Relaxation rate of a birth–death process with inflow

A count n = 0, 1, 2, … rises by one at rate b(n) = 12 (inflow) and falls by one at rate d(n) = 6n + 40n/(n² + 25) (decay + substrate-inhibited removal). Bound the generator's gap Δ, with no cut-off on n.

Bounds are rounded outwards (lower ones down, upper ones up), and the constant B in Hardy's inequality is rounded up. Percentages come from the printed bounds.

For any observable f, the differences f(n+1) − f(n) decay under a tridiagonal matrix whose row n is −d(n), a(n) = b(n) + d(n+1), −b(n+1). Constants drop out, so its lowest level is Δ. A positive trial vector with successive ratios v(n) gives Chen's Barta-type bound Δ ≥ inf κ(n), κ = a(n) − d(n)/v(n−1) − b(n+1)v(n).
With v = 1, κ = (6n⁴ + 12n³ + 266n² + 260n + 4900)/[(n² + 25)(n² + 2n + 26)], and runs 98/13, 7.22, 6.77, 6.37, 250/41, 362/61, 5.85, 5.81, 5.80, 5.80, 5.81, …. Its least value is at n = 8, so Δ ≥ 5.80.
With v = 21/20, κ = (30n⁵ + 627n⁴ + 2864n³ + 26617n² + 48850n + 473550)/[105(n² + 25)(n² + 2n + 26)], and runs 451/65, 6.979, 6.874, 6.798, 6.826, 6.953, …. Its least value is at n = 3, so Δ ≥ 6.79.

From π(n+1)/π(n) = b(n)/d(n+1), the equilibrium π runs 0.197, 0.314, 0.255, 0.142, 0.061, 0.022, 0.0065, …, with median 1. Hardy's inequality gives Δ ≥ 1/(4B), where B is the largest product of a tail's probability and the resistance Σ1/(πb) between it and the median. From the unrounded π, the largest on each side are 1/b(0) = 1/12 for n = 0 and 0.234 × 0.592 for n ≥ 3. So Δ ≥ 1/(4 × 0.139) ≥ 1.79.

To force κ ≥ x, take p(n) = b(n+1)v(n) from the pivots p(n) = a(n) − x − b(n)d(n)/p(n−1):
n | b | d | a | p at x = 6.8, rounded down | at 7, up
0 | 12 | 0 | 254/13 | 12.7 | 12.6
1 | 12 | 98/13 | 776/29 | 12.8 | 12.6
2 | 12 | 428/29 | 570/17 | 12.8 | 12.5
3 | 12 | 366/17 | 1636/41 | 12.9 | 12.3
4 | 12 | 1144/41 | 46 | 13.2 | 11.8
5 | 12 | 34 | 3168/61 | 14.2 | 10.4
6 | 12 | 2436/61 | 2138/37 | 17.2 | 4.71
7 | 12 | 1694/37 | 5660/89 | – | −60
As p(6) ≥ (4/3)b(7), continue with v = 4/3. Then κ(7 + j) − 6.8 ≥ (15j⁵ + 507j⁴ + 7615j³ + 60409j² + 251400j + 425302)/[10(j² + 16j + 89)(j² + 14j + 74)] ≥ 0, so Δ ≥ 6.8. The pivot −60 shows that a finite block has a level at or below 7, so Δ ≤ 7.

The same two tests, with x optimized:
pivots kept | tail v | Δ ≥ | Δ ≤ | width over the best upper bound | seconds
2 | 21/20 | 6.79 | 13.0 | 90% | 0.2
3 | 21/20 | 6.79 | 9.90 | 45% | 0.2
5 | 21/20 | 6.9001 | 7.52 | 9.0% | 0.2
7 | 21/20 | 6.9043 | 6.987 | 1.2% | 0.2
9 | 21/20 | 6.90617 | 6.9125 | 0.092% | 0.1
10 | 21/20 | 6.90633 | 6.9078 | 0.021% | 0.1
12 | 51/50 | 6.90638 | 6.90644 | <0.001% | 0.1

So 6.90638 ≤ Δ ≤ 6.90644, a width of under 0.001% of the upper bound. Hardy reaches 26% of that bound, and v = 21/20 reaches 98%. The test function n has ⟨b⟩/Var n ≈ 12.0/1.73, about 1.00 times that bound (uncertified).